A nuclear rotor with a frozen quasiparticle at spin 61/2: bounds from sums of squares

A rigid core with rotational constants a_k = 4, 3, 12 carries a fixed angular momentum j = (0, 0, 11/2). Its energy is Σ a_k (S_k − j_k)², less the constant 363. On the 62 states of S = 61/2, with [S_x, S_y] = iS_z,
H = 4 S_x² + 3 S_y² + 12 S_z² − 132 S_z.
Bound the lowest eigenvalue E.

Bounds are rounded outwards (lower ones down, upper ones up). Gaps and percentages come from the printed numbers, unless stated otherwise.

A coherent state along the unit vector n has ⟨S_x²⟩ = 915 n_x² + 15.25, so ⟨H⟩ = 3660 n_x² + 2745 n_y² + 10980 n_z² − 4026 n_z + 289.75. At n = (0, √0.9424, 0.24), E ≤ 2542.9. At the unrounded minimum the curvatures of ⟨H⟩/S are 60.00 and 507.7, so harmonic fluctuations would lower its 2542.68 by (√507.7 − √60.00)²/4, to 2488.02 (uncertified). With m the projection on the unrounded best n, the states m = 59/2 and 57/2 lie 284 and 559 above m = 61/2, and |⟨61/2|H|57/2⟩| ≈ 160. Mixing m ≥ 57/2 gives E ≤ 2500.24, m ≥ 53/2 gives E ≤ 2490.12, m ≥ 45/2 gives E ≤ 2486.42 and m ≥ 29/2 gives E ≤ 2486.04.

Berezin–Lieb. H is an integral over coherent-state projectors, which resolve the identity, of a function found by S_x → 31.5 n_x and S_x² → 31.5·32 n_x² − 15.75. So E is at least that function's minimum on the sphere. The function is 4032 n_x² + 3024 n_y² + 12096 n_z² − 4158 n_z − 299.25. Adding −3024 (n² − 1) and completing squares, E ≥ −299.25 + 3024 − 2079²/9072 ≥ 2248.3.

Real squares. Adding −3 times the Casimir S_x² + S_y² + S_z² = 960.75 gives H − 2882.25 = S_x² + 9 S_z² − 132 S_z. Completing each square, E ≥ 2882.25 − 66²/9 ≥ 2398.2. Equality would need the sharp values S_x = 0 and S_z ≈ 7.33, against ΔS_x ΔS_y ≥ |⟨S_z⟩|/2 ≈ 3.665. Complex squares A†A, with A linear in the spin, could also use the commutators, but here the best of them give only 2398.26.

Diagonalization gives E ≤ 2486.0327, which is about 56.6 below the best coherent state's 2542.68. Gaps are shares of that 56.6. The harmonic estimate is too high by 3.5%. The best sums of squares of polynomials of degree d in the spin give these bounds, beside the (uncertified) moments of their dual solutions. Each row has its own certificate, which isn't printed.
d | operators | E ≥ | gap | ⟨S_x²⟩ | ⟨S_y²⟩ | ⟨S_z²⟩ | ⟨S_z⟩ | time
1 | 4 | 2398.2648 | 155% | 0.01 | 906.96 | 53.77 | 7.33 | 20 ms
2 | 9 | 2484.1501 | 3.3% | 45.99 | 855.99 | 58.77 | 7.37 | 40 ms
3 | 16 | 2486.0167 | 0.028% | 44.98 | 856.64 | 59.13 | 7.37 | 0.1 s
4 | 25 | 2486.0321 | 0.0011% | 44.94 | 856.67 | 59.14 | 7.37 | 0.4 s
exact | – | 2486.0326 | – | 44.94 | 856.67 | 59.14 | 7.37 | –

For other spins, with the linear terms multiplied by S/30.5, the energy, that scale and each method's gap are below. The row S = 61/2 uses the figures above, and the others unrounded ones.
S | E ≤ | scale | Berezin–Lieb | real squares | d = 1 | d = 2
15/2 | 182.4 | 15.0 | 408% | 136% | 136% | 12%
15 | 645.6 | 28.4 | 419% | 150% | 150% | 6.8%
61/2 | 2486.1 | 56.6 | 420% | 155% | 155% | 3.3%
61 | 9586.7 | 112 | 419% | 157% | 157% | 1.6%